Moment hierarchy for a compass-type model on the J₁–J₂–J₃ triangular lattice, K = (−1, −1, −0.8)

Spins 1/2 with Pauli matrices σ = (X, Y, Z) sit on the infinite J₁–J₂–J₃ triangular lattice. Its 2D cell has one site (A), and A(1,0) is A shifted by (1,0) cells. Each cell's nine bonds form three symmetry classes:
class 1, K₁ = −1: x-bonds A–A(1,0), A–A(0,1), A–A(1,−1) (first neighbours, making a connected net)
class 2, K₂ = −1: y-bonds A–A(1,1), A–A(2,−1), A–A(1,−2) (second neighbours, making separate nets)
class 3, K₃ = −0.8: z-bonds A–A(2,0), A–A(0,2), A–A(2,−2) (third neighbours, making separate nets)
H = Σ K σᵞᵢσᵞⱼ counts each bond once. Here γ is the bond's own axis. Bound the ground-state energy per site, e.

Bounds and proved ranges are rounded outwards (lower ends down, upper ends up). Gaps and percentages come from the printed numbers.

Let k₁, k₂, k₃ be the means of ⟨σᵞσᵞ⟩ over each class. Then e = −3k₁ − 3k₂ − 2.4 k₃. Squares give a first bound. Products are symmetrized, so that anticommuting strings cancel, and a string outside H is bounded by ±1.
Call A site 0 and A(1,0), A(−1,0), A(0,1), A(0,−1), A(1,−1), A(−1,1), A(1,1), A(−1,−1), A(2,−1), A(−2,1), A(1,−2), A(−1,2), A(2,0), A(−2,0), A(0,2), A(0,−2), A(2,−2), A(−2,2) sites 1 to 18, with T₁ = X₀X₁+X₀X₂+X₀X₃+X₀X₄+X₀X₅+X₀X₆, T₂ = Y₀Y₇+Y₀Y₈+Y₀Y₉+Y₀Y₁₀+Y₀Y₁₁+Y₀Y₁₂ and T₃ = Z₀Z₁₃+Z₀Z₁₄+Z₀Z₁₅+Z₀Z₁₆+Z₀Z₁₇+Z₀Z₁₈. For V = −8.92 + T₁ + T₂ + 0.78 T₃,
  0 ≤ V² = 79.5664 − 17.84 T₁ − 17.84 T₂ − 13.9152 T₃ + T₁² + 2T₁T₂ + 1.56 T₁T₃ + T₂² + 1.56 T₂T₃ + 0.6084 T₃².
On average T₁ = 6k₁, T₂ = 6k₂, T₃ = 6k₃, T₁² ≤ 24 + 12k₁, T₁T₂ = 0, T₁T₃ = 0, T₂² ≤ 24 + 12k₂, T₂T₃ = 0 and T₃² ≤ 24 + 12k₃, so −95.04 k₁ − 95.04 k₂ − 76.1904 k₃ ≥ −142.168.
Multiplying by 0.0315 gives e ≥ −4.4783 + R, with the remainder R = −0.00624 k₁ − 0.00624 k₂ − 0.000003 k₃ (rounded away from zero). Since k₁ ≤ 1, k₂ ≤ 1 and k₃ ≤ 1, R ≥ −0.01249. So e ≥ −4.4908.

Any state bounds e from above. These repeat a unit along the given cell vectors, perhaps with commuting or disjoint gates on top, so that interval arithmetic can evaluate them on the infinite lattice.
optimized unit | repeated by | e ≤
one unentangled spin | (1,0) (0,1) | −3 + 10⁻⁶
one spin with 9 commuting gates exp(−iθSᶻSᶻ), one a bond, in local axes | (1,0) (0,1) | −3.2321
one 16-site cluster | (3,2) (2,−4) | −3.1377
one 16-site cluster joined by four 4-site gates | (3,2) (2,−4) | −3.1694

The matrix ⟨P†Q⟩ over any list of operators is positive semidefinite in every state. A ground state averaged over symmetries keeps its energy, so entries can be equated under translations and 12 point operations, and many vanish or coincide by spin symmetries and time reversal. Optimizing over the remaining entries, or moments, is a semidefinite program, whose dual certificate is verified in interval arithmetic. The list is centred on A, with 1 included, and reach is the sum of an operator's sites' distances from the centre, in bonds. For example, with A, A(1,0), A(1,1), A(2,0) as sites 0 to 3, the matrix's real part includes
P \ Q | X₀ | X₁ | iY₀Z₃ | iZ₀Y₂
X₀ | 1 | k₁ | −k₃ | k₂
X₁ | k₁ | 1 | 0 | 0
iY₀Z₃ | −k₃ | 0 | 1 | 0
iZ₀Y₂ | k₂ | 0 | 0 | 1

rung | operators added (how many) | moments | e ≥ | relative gap to −3.2321 | uncertified k₁, k₂, k₃ | seconds
1 | X, Y, Z to reach 1 (57); H's own bond strings to reach 1 (18) | 24 | −4.2380 | 31% | 0.56, 0.56, 0.37 | <0.1
2 | X, Y, Z to reach 4 (651); H's own bond strings to reach 3 (243) | 601 | −4.2127 | 30% | 0.55, 0.55, 0.37 | 3
3 | other Pauli strings on bonds to reach 1 (144) | 1071 | −3.3631 | 4.1% | 0.47, 0.53, 0.15 | 5
4 | other Pauli strings on bonds to reach 2 (792) | 2808 | −3.3612 | 4.0% | 0.48, 0.53, 0.14 | 33

Starting from rung 3's −3.3631, each group of operators is either dropped or extended by one shell, and the extensions' gains were used to choose rung 4:
operators | e ≥ if dropped | next reach (how many) | moments | e ≥ if extended
X, Y, Z | −3.6582 | not run | – | –
H's own bond strings | −3.3631 | 4 (417) | 1666 | −3.3631
other Pauli strings on bonds | −4.2127 | 2 (792) | 2808 | −3.3612
Dropping other Pauli strings on bonds costs most, 0.8496 or 649% of that rung's gap. Of the extensions that were run, that of other Pauli strings on bonds gains most, 0.0019 or 1.5% of that rung's gap.

Rung 4 raises the −4.4908 worked out above to −3.3612, with a separate certificate that isn't printed. So −3.3612 ≤ e ≤ −3.2321, which is 0.2321 to 0.3612 below the unentangled state's −3. Minimizing and maximizing a mean under rung 3 and e ≤ −3.2321 bounds it too.
symmetry-averaged mean | rung 4, uncertified | best trial state | proved range
k₁ | 0.475 | 0.917 | 0.049 to 0.963
k₂ | 0.531 | 0.101 | 0.052 to 0.963
k₃ | 0.143 | 0.075 | 0.000 to 0.455

At other values of K₂, rung 3 and a state with commuting gates, its repeating unit and angles chosen afresh for each row, give these bounds, beside the rung's uncertified means:
K₂ | e ≥ | e ≤ | relative gap | k₁ | k₂ | k₃
−1.75 | −5.3985 | −5.3749 | 0.44% | 0.07 | 0.97 | 0.05
−1.5 | −4.6801 | −4.6474 | 0.70% | 0.09 | 0.95 | 0.06
−1.25 | −3.9812 | −3.9296 | 1.3% | 0.12 | 0.91 | 0.09
−0.75 | −3.2142 | −3.1675 | 1.5% | 0.89 | 0.11 | 0.12
−0.5 | −3.1533 | −3.1239 | 0.94% | 0.93 | 0.06 | 0.12
0 | −3.1127 | −3.0913 | 0.69% | 0.94 | 0.00 | 0.12